Gap of a deformed AKLT model on a decorated dice lattice

Put a spin 3/2 on each vertex of degree 3 and a spin 3 on each vertex of degree 6 of the dice lattice (the hubs), and 5 spins 1 along each edge. Ω is the valence-bond state with one spin-½ singlet on each bond, and with its amplitudes multiplied by √2 for each spin 1 in the state Sᶻ = 0. H sums, over neighbouring pairs, the projector on their states that never occur in Ω, which is its unique ground state. Bound the gap Δ on all large tori.

All bounds and ranges are rounded outwards (lower limits down, upper ones up). The percentage width comes from the printed bounds.

A star is a hub with ℓ sites on each leg. Its zero-energy states are labelled by a free spin ½ at the end of each leg. Their Gram matrix is the hub's symmetrizer, with each site multiplying its leg's σᶻ by 0 and σˣ, σʸ by −1/2. Normalized to mean 1, it has the eigenvalues
degree 3, ℓ = 1: 5/6 (×4), 1 (×2), 4/3 (×2)
degree 3, ℓ = 2: 23/24 (×4), 1 (×2), 13/12 (×2)
degree 6, ℓ = 1: 83/140 (×5), 7/10 (×18), 113/140 (×9), 11/6 (×2), 38/15 (×2), 393/140 (×1), and others in between
degree 6, ℓ = 2: 1579/1792 (×5), 147/160 (×18), 8569/8960 (×9), 29/24 (×2), 323/240 (×2), 1.394 (×1), and others in between

Neighbouring stars share 2ℓ − 5 sites. Let δ be the cosine of the least nonzero angle between their zero-energy spaces, which such Gram matrices determine. The projectors P on the stars' excited states obey {P,P′} ≥ −δ(tP + P′/t) for any t > 0, and other pairs commute. So ΣP has a gap of at least 1 − (3√2)δ:
ℓ | shared sites b | (1/2)ᵇ, for comparison | δ ≤ | 1 − (3√2)δ ≥ | seconds, including any work on the star's gap below
3 | 1 | 0.500 | 0.501 | −1.126 | 0.4
4 | 3 | 0.125 | 0.126 | 0.465 | 3
5 | 5 | 0.0313 | 0.0313 | 0.867 | 2

The star with ℓ = 1 can be diagonalized. Its lowest sectors:
degree | Sᶻ | states | zero modes | next level ≥
3 | 1/2 | 22 | 3 | 0.1569
3 | 3/2 | 17 | 1 | 0.2551
3 | 5/2 | 10 | 0 | 0.4852
3 | 7/2 | 4 | 0 | 1.4999
6 | 0 | 673 | 20 | 0.0161
6 | 1 | 644 | 15 | 0.0189
6 | 2 | 560 | 6 | 0.0313
6 | 3 | 435 | 1 | 0.08
6 | 4 | 294 | 0 | 0.2394
6 | 5 | 168 | 0 | 0.7708
Longer legs are glued on one at a time, each sharing one site with the star. Parts with gaps e and e′, whose zero-energy spaces meet at cosine d, have a joint gap of at least [e + e′ − √((e − e′)² + 4ee′d²)]/2. A star's terms add up to at least eP, and no bond lies in more than two stars, so H ≥ (e/2)ΣP.
For ℓ = 4, a leg has e′ ≥ 0.3582. At degree 3 the steps have d ≤ 0.517, 0.502, 0.501 and leave e ≥ 0.0989, 0.0681, 0.0483. At degree 6 the steps have d ≤ 0.551, 0.544, 0.535, 0.522, 0.508, 0.503 and leave e ≥ 0.011, 0.00767, 0.00544, 0.00394, 0.00291, 0.00216. So Δ ≥ 0.00216 × 0.465/2 ≥ 0.000502.
For ℓ = 5, a leg has e′ ≥ 0.2979. At degree 3 the steps have d ≤ 0.514, 0.501, 0.501 and leave e ≥ 0.0957, 0.0649, 0.0456. At degree 6 the steps have d ≤ 0.541, 0.534, 0.527, 0.516, 0.501, 0.501 and leave e ≥ 0.0112, 0.00791, 0.00567, 0.00413, 0.00308, 0.0023. So Δ ≥ 0.0023 × 0.867/2 ≥ 0.000997.

Upper bound. Act on Ω with Σ(−1)ⁱuᵢOᵢ over the spins 1 of one edge, which by symmetry gives a state orthogonal to it. On that edge and its two hubs, Ω is an unknown mixture within 18 zero-energy states, so the trial energy lies between the extreme eigenvalues of a problem of that size:
O | u | trial energy
Sᶻ | 1, 1, 1, 1, 1 | 0.761 to 0.846
Sᶻ | 2, −3, 4, −4, 5 | 0.33 to 0.798
S⁺ | 1, 1, 1, 1, 1 | 0.258 to 0.332
S⁺ | 4, 4, 5, 4, 4 | 0.26 to 0.328

So the model is gapped, with 0.000997 ≤ Δ ≤ 0.328, a width of 99.7% of the upper bound.